A bound from hypervirial identities for a quartic potential on the line

(a) A particle on the line has H = −d²/dx² + V with V = x⁴ + |x|³/2 + 9x² (ħ²/2m = 1). E₀ is its lowest energy among odd states. Bound E₀ from below using only the relations between the moments of an eigenstate.
(b) As in (a), with V = x⁴ + |x|³ + 9x².
(c) As in (a), with V = x⁴ + 9|x|³ + 9x².

Bounds are rounded outwards (lower ones down, upper ones up). Gaps and percentages come from the rounded numbers as printed.

(a) Writing ψ = xf(|x|) makes f a radial function in 3 dimensions, with ∇²f = f″ + 2f′/x and weight x². Below, x stands for |x|.

In an eigenstate the commutator of H with xⁿ⁺¹ d/dx averages to zero. Eliminating f′² by the equation of motion leaves E⟨xⁿ⟩ = ⟨xⁿV + xⁿ⁺¹V′/(2n + 2)⟩ − (n(n − 1)/4)⟨xⁿ⁻²⟩. A combination of these reads E⟨w⟩ = ⟨wU⟩, and if its weight w(x) is positive then E ≥ inf U.

Here
  n = 1: E⟨x⟩ = ⟨2x⁵ + 7x⁴/8 + 27x³/2⟩
  n = 2: E⟨x²⟩ = ⟨5x⁶/3 + 3x⁵/4 + 12x⁴ − 1/2⟩
  n = 3: E⟨x³⟩ = ⟨3x⁷/2 + 11x⁶/16 + 45x⁵/4 − 3x/2⟩
The weight w = x³ − 27x²/16 + 3x/4 = x(x − 27/32)² + 39x/1024 gives wU = 3x⁷/2 − 17x⁶/8 + 735x⁵/64 − 627x⁴/32 + 81x³/8 − 3x/2 + 27/32, and
  x(16x² − 27x + 12)(U − 5) = 24x⁷ − 34x⁶ + 735x⁵/4 − 627x⁴/2 + 82x³ + 135x² − 84x + 27/2 = 24x⁵(x − 17/24)² + (x − 9/10)²[(x − 2/5)²(4121x/24 + 9859/25320) + (419528/3165)(x − 1621/4580)²] + 3883x³/2400 + 23011x²/12000 ≥ 0
so E₀ ≥ 5.

Upper bound. The mean energy of any trial state is at least E₀. The state f = e^(−a²x²/2) has ⟨xⁿ⁺²⟩/⟨xⁿ⟩ = (n + 3)/(2a²) and ⟨x⟩ = 2/(√π·a), and kinetic energy 3a²/2. So ⟨H⟩ = 3a²/2 + 15/(4a⁴) + 2/(√π·a³) + 27/(2a²), which has a minimum near a = 1.83, and a = 7/4 gives E₀ ≤ 147/32 + 960/2401 + 128/(343√π) + 216/49 < 9.613.

So 5.000 ≤ E₀ ≤ 9.613, a gap of 48% of the height above the bottom of the well. Numerically (uncertified) E₀ ≈ 9.5698. On the same scale the lower bound misses it by 48%, and the upper by 0.45%.

(b) Here
  n = 1: E⟨x⟩ = ⟨2x⁵ + 7x⁴/4 + 27x³/2⟩
  n = 2: E⟨x²⟩ = ⟨5x⁶/3 + 3x⁵/2 + 12x⁴ − 1/2⟩
  n = 3: E⟨x³⟩ = ⟨3x⁷/2 + 11x⁶/8 + 45x⁵/4 − 3x/2⟩
The weight w = x³ − 33x²/20 + 7x/10 = x(x − 33/40)² + 31x/1600 gives wU = 3x⁷/2 − 11x⁶/8 + 407x⁵/40 − 743x⁴/40 + 189x³/20 − 3x/2 + 33/40, and
  x(20x² − 33x + 14)(U − 5) = 30x⁷ − 55x⁶/2 + 407x⁵/2 − 743x⁴/2 + 89x³ + 165x² − 100x + 33/2 = (x − 1/3)²[x(x − 5/6)²(30x² + 85x/2 + 1471/6) + (3325/24)(x − 325/342)² + 85769/147744] + 4(x − 3/4)² + 65x/486 + 829/2916 ≥ 0
so E₀ ≥ 5.

Upper bound. The state f = e^(−a²x²/2) has ⟨xⁿ⁺²⟩/⟨xⁿ⟩ = (n + 3)/(2a²) and ⟨x⟩ = 2/(√π·a), and kinetic energy 3a²/2. So ⟨H⟩ = 3a²/2 + 15/(4a⁴) + 4/(√π·a³) + 27/(2a²), which has a minimum near a = 1.85, and a = 9/5 gives E₀ ≤ 243/50 + 3125/8748 + 500/(729√π) + 25/6 < 9.771.

So 5.000 ≤ E₀ ≤ 9.771, a gap of 49% of the height above the bottom of the well. Numerically (uncertified) E₀ ≈ 9.7510. On the same scale the lower bound misses it by 49%, and the upper by 0.21%.

(c) Here
  n = 1: E⟨x⟩ = ⟨2x⁵ + 63x⁴/4 + 27x³/2⟩
  n = 2: E⟨x²⟩ = ⟨5x⁶/3 + 27x⁵/2 + 12x⁴ − 1/2⟩
  n = 3: E⟨x³⟩ = ⟨3x⁷/2 + 99x⁶/8 + 45x⁵/4 − 3x/2⟩
The weight w = x³ − 3x²/2 + 7x/12 = x(x − 3/4)² + x/48 gives wU = 3x⁷/2 + 79x⁶/8 − 47x⁵/6 − 141x⁴/16 + 63x³/8 − 3x/2 + 3/4, and
  x(12x² − 18x + 7)(U − 6) = 18x⁷ + 237x⁶/2 − 94x⁵ − 423x⁴/4 + 45x³/2 + 108x² − 60x + 9 = (x − 1/3)²[x(x − 3/4)²(18x² + 315x/2 + 1737/8) + (3547/32)(x − 5/6)² + 745x/384 + 4637/1152] + 7x²/12 + 20x/27 ≥ 0
so E₀ ≥ 6.

Upper bound. The state f = e^(−a²x²/2) has ⟨xⁿ⁺²⟩/⟨xⁿ⟩ = (n + 3)/(2a²) and ⟨x⟩ = 2/(√π·a), and kinetic energy 3a²/2. So ⟨H⟩ = 3a²/2 + 15/(4a⁴) + 36/(√π·a³) + 27/(2a²), which has a minimum near a = 2.11, and a = 11/5 gives E₀ ≤ 363/50 + 9375/58564 + 4500/(1331√π) + 675/242 < 12.12.

So 6.00 ≤ E₀ ≤ 12.12, a gap of 51% of the height above the bottom of the well. Numerically (uncertified) E₀ ≈ 12.048. On the same scale the lower bound misses it by 50%, and the upper by 0.60%.